A Delsarte–Yudin test of a cyclic code of length 30 and dimension 8 over GF(2) as a ground state of 1/r² on S²⁹

N = 256 classical particles lie on the unit sphere in ℝ³⁰, and r is the chord between two. The energy E sums 1/r² over all 32640 pairs, and E₀ is its minimum. The candidate is the sequences of length 30 over GF(2) that obey the linear recurrence with characteristic polynomial z⁸ + z⁷ + z⁴ + z + 1, with each symbol replaced by ±1 and the whole vector normalized.

Bounds are rounded outwards (lower ones down, upper ones up). Unlike other decimals, differences from a bound (also as percentages) use its printed value, and shares of the slack are rounded so that they add up.

Words that differ in w places have the inner product 1 − (1/15)w. The code is linear, and listing it gives each word's partners as 6 at w = 10, 55 at w = 12, 60 at w = 14, 90 at w = 16, 30 at w = 18, 9 at w = 20, 5 at w = 24.

With t = x·y = 1 − r²/2, a pair has f(t) = 1/(2 − 2t). The zonal polynomials of S²⁹ are P₁ = t, P₂ = (30t² − 1)/29, P₃ = (32t³ − 3t)/29, P₄ = (1088t⁴ − 192t² + 3)/899, … Decimals are calculated from unrounded values, and then rounded.
t | partners n | f | P₂ | P₃ | P₄
−3/5 | 5 | 5/16 | 49/145 | −639/3625 | 46803/561875
−1/3 | 9 | 3/8 | 7/87 | −5/783 | −397/72819
−1/5 | 30 | 5/12 | 1/145 | 43/3625 | −1837/561875
−1/15 | 90 | 15/32 | −13/435 | 643/97875 | 0.0024117
1/15 | 60 | 15/28 | −13/435 | −643/97875 | 0.0024117
1/5 | 55 | 5/8 | 1/145 | −43/3625 | −1837/561875
1/3 | 6 | 3/4 | 7/87 | 5/783 | −397/72819
So E/N = ½ Σ n f = 1829/28. The candidate's structure factors S_k = 1 + Σ n P_k are S₁ = 0, S₂ = 0, S₃ = 0, S₄ = 1.4186, so it's a 3-design. Any configuration's S_k are sums of squares, and for h = Σ c_k P_k,
2E/N = 256c₀ − h(1) + Σ n (f − h) + Σ_(k≥1) c_k S_k.
A bound needs h ≤ f and c₁, c₂, … ≥ 0.

In an ideal 3-design, the 255 partners would have Σt = −1, Σt² = 113/15, Σt³ = −1. Gauss quadrature puts them at the roots of 3375t² + 435t − 98, that is at −0.2466, 0.1177, with weights 85.14, 169.86. Let h touch f nearby. The divided differences of f at −1/4, −1/4, 1/7, 1/7 are
order 0: 2/5, 2/5, 7/12, 7/12
order 1: 8/25, 7/15, 49/72
order 2: 28/75, 49/90
order 3: 98/225
Newton's products expand as
t + 1/4 = 1/4 + P₁
(t + 1/4)² = 23/240 + (1/2) P₁ + (29/30) P₂
(t + 1/4)²(t − 1/7) = 1/336 + (19/224) P₁ + (29/84) P₂ + (29/32) P₃
So h = 13961/27000 + (1957/3600) P₁ + (3451/6750) P₂ + (1421/3600) P₃. The slack f − h = (98/225)(t + 1/4)²(t − 1/7)²/(1 − t) is nonnegative on [−1, 1). Hence E₀/N ≥ (256c₀ − h(1))/2 = (256 × 13961/27000 − 59/30)/2, and
65.202 ≤ E₀/N ≤ 65.322.

These bounds differ by 0.120, which is 15% of the 0.790 saved over random positions. Of the slack, 38.6% comes from t = −3/5, 1.9% from t = −1/3, 1.4% from t = −1/5, 22.7% from t = −1/15, 6.8% from t = 1/15, 8.3% from t = 1/5 and 20.3% from t = 1/3.

Lower degrees give 63.5 (degree 1, contacts at −0.004) and 64.46 (degree 2, contacts at −1, 0.026).